¹⁵²Yb in the g7/2–d5/2–d3/2–h11/2–s1/2 shell model with a Gaussian force

¹⁵²Yb is modelled as 20 protons outside an inert ¹³²Sn core, in the finite basis of the orbits 0g7/2, 1d5/2, 1d3/2, 0h11/2 and 2s1/2 at ε = 0, 1, 2.4, 2.8 and 3 MeV. They interact only through the force v exp(−r₁₂²/(0.8 b)²), for oscillator orbitals of length b, with v = −40 MeV in spin singlets and 0 MeV in triplets. Bound the ground-state energy E, the lowest of 1.2×10⁷ levels.

Bounds are rounded outwards (lower ones down, upper ones up). Gaps come from the printed numbers, and each set of other percentages is rounded to sum to 100%, counting any unlisted rest.

Some diagonal elements of the interaction V, in MeV:
d3/2–d3/2, J = 0, 2: −0.87, −0.25
d3/2–h11/2, J = 4…7: −0.02, −0.12, −0.04, −0.49
d3/2–s1/2, J = 1, 2: 0, −0.49
h11/2–h11/2, J = 0, 2, 4, 6, 8, 10: −1.43, −0.62, −0.31, −0.20, −0.14, −0.11
h11/2–s1/2, J = 5, 6: −0.34, 0
s1/2–s1/2, J = 0: −1.29
Between J = 0 pairs in g7/2, d5/2, d3/2, h11/2, s1/2, V ≈ [−1.30, −0.53, −0.43, −1.26, −0.24; −0.53, −1.31, −1.07, −0.64, −0.50; −0.43, −1.07, −0.87, −0.53, −0.41; −1.26, −0.64, −0.53, −1.43, −0.30; −0.24, −0.50, −0.41, −0.30, −1.29].

Average over all determinants of (g7/2)⁸ (d5/2)⁶ (d3/2)⁴ (h11/2)². Pair counts times means of the unrounded V are 28·(−0.2696) for g7/2–g7/2, 48·(−0.2145) for g7/2–d5/2, 32·(−0.1897) for g7/2–d3/2, 16·(−0.2903) for g7/2–h11/2, 15·(−0.3600) for d5/2–d5/2, 24·(−0.3692) for d5/2–d3/2, 12·(−0.1712) for d5/2–h11/2, 6·(−0.3538) for d3/2–d3/2, 8·(−0.1925) for d3/2–h11/2 and 1·(−0.2213) for h11/2–h11/2. With Σε = 21.2, this centroid gives E ≤ −27.55.

H is the sum over 190 pairs of V + (ε₁ + ε₂)/19, whose lowest eigenvalues are at least −3.544 (J = 0⁺), −1.924 (J = 2⁺), −1.298 (J = 0⁺), −1.199 (J = 4⁺), −0.926 (J = 9⁻), −0.731 (J = 2⁺), −0.656 (J = 0⁺) and −0.641 (J = 6⁺). So E ≥ 190·(−3.544) ≥ −673.36. By Yang's bound one pair state holds at most 20·14/(2·32) = 35/8 pairs, so filling the multiplets gives E ≥ (35/8)·(−3.544) + (175/8)·(−1.924) + (35/8)·(−1.298) + (315/8)·(−1.199) + (665/8)·(−0.926) + (175/8)·(−0.731) + (35/8)·(−0.656) + (85/8)·(−0.641) ≥ −213.13.

Minimizing ⟨H⟩ over two-body density matrices that obey necessary conditions gives a lower bound. Coupled to good angular momentum, the matrix has 160 entries. D, Q and G require ⟨O†O⟩ ≥ 0 for O = aa, a†a† and a†a, and T1 and T2 require ⟨O†O + OO†⟩ ≥ 0 for a†a†a† and a†a†a, in blocks labelled by the rank and parity of O. Where a row's optimum clearly violates a block not yet imposed, one is named.
conditions | blocks, largest size | E ≥ | gap | violated eigenvalue | time
D | 17, 9 | −673.25 | 15922% | G(1⁺): −15 | 40 ms
DQ | 34, 9 | −239.85 | 5168% | G(1⁺): −5.0 | 0.1 s
DG | 37, 14 | −32.87 | 32% | Q(0⁺): −0.52 | 0.2 s
DQG | 54, 14 | −32.38 | 20% | T2(13/2⁻): −0.14 | 0.2 s
+T1 | 81, 37 | −32.33 | 19% | T2(11/2⁻): −0.079 | 1 s
+T2 | 112, 118 | −31.80 | 5.5% | – | 17 s
From above, Hartree–Fock (0.2 s) gives −28.90 and seniority 0 (91 states, 0.1 s) gives −31.58. So −31.80 ≤ E ≤ −31.58 MeV, with the lower bound from the +T2 row, whose own certificate isn't printed. Gaps to that upper bound are shares of 4.03 MeV, the trial state's gain below the centroid, and include that state's own error.

In the trial state, the DQG certificate's squares make up its gap of 0.80 MeV (G 77%, Q 23%, D under 1%). Of its 20 G blocks, these matter most. Listed, from unrounded values, are the lowest eigenvalue at the DQ optimum, the MeV lost if the block is dropped, its squares' value in the trial state, and the main transitions in its leading square.
block | eigenvalue | loss | value | transitions
(1⁺) | −5.05 | 16 | 0.01 | 25% d3/2→d5/2, 22% d5/2→d5/2, 17% h11/2→h11/2
(2⁻) | −3.17 | 1.3 | 0.07 | 93% h11/2→g7/2, 7% g7/2→h11/2
(3⁺) | −4.86 | 1.3 | 0.005 | 25% h11/2→h11/2, 23% d5/2→d5/2, 17% s1/2→d5/2
(4⁻) | −4.08 | 0.67 | 0.09 | 43% h11/2→d3/2, 34% h11/2→g7/2, 13% h11/2→d5/2
(3⁻) | −3.84 | 0.46 | 0.09 | 65% h11/2→g7/2, 27% h11/2→d5/2, 6% d5/2→h11/2
(6⁻) | −4.15 | 0.23 | 0.02 | 29% h11/2→d5/2, 25% h11/2→s1/2, 20% h11/2→g7/2
(2⁺) | −4.95 | 0.21 | 0.22 | 23% d3/2→g7/2, 22% d5/2→g7/2, 17% d3/2→d5/2
(5⁻) | −4.15 | 0.16 | 0.03 | 57% h11/2→g7/2, 16% h11/2→d3/2, 8% h11/2→s1/2

The orbits' occupations (uncertified), and the number of pairs in the fullest J = 0 state, with I the total spin:
optimum | g7/2 | d5/2 | d3/2 | h11/2 | s1/2 | pairs | ⟨I²⟩
DQ | 5.65 | 3.42 | 2.06 | 7.89 | 0.99 | 66.22 | −2147.4
DQG | 7.55 | 5.43 | 2.70 | 3.35 | 0.97 | 2.63 | 0.1
+T1 | 7.54 | 5.46 | 2.84 | 3.22 | 0.95 | 2.58 | 0.2
+T2 | 7.60 | 5.50 | 2.84 | 3.22 | 0.85 | 2.76 | 1.4
Hartree–Fock | 8.00 | 6.00 | 4.00 | 0 | 2.00 | 1.00 | 0
seniority 0 | 7.56 | 5.45 | 2.78 | 3.40 | 0.81 | 2.94 | 0

With ⟨H⟩ ≤ −31.58 added, the last rung proves that the lowest state has, on average, 7.16 to 7.87 nucleons in g7/2, 4.96 to 5.85 in d5/2, 2.02 to 3.55 in d3/2, 1.92 to 4.46 in h11/2 and 0.23 to 1.54 in s1/2. So d3/2 holds at least 0.45 fewer than the 4 of simple filling.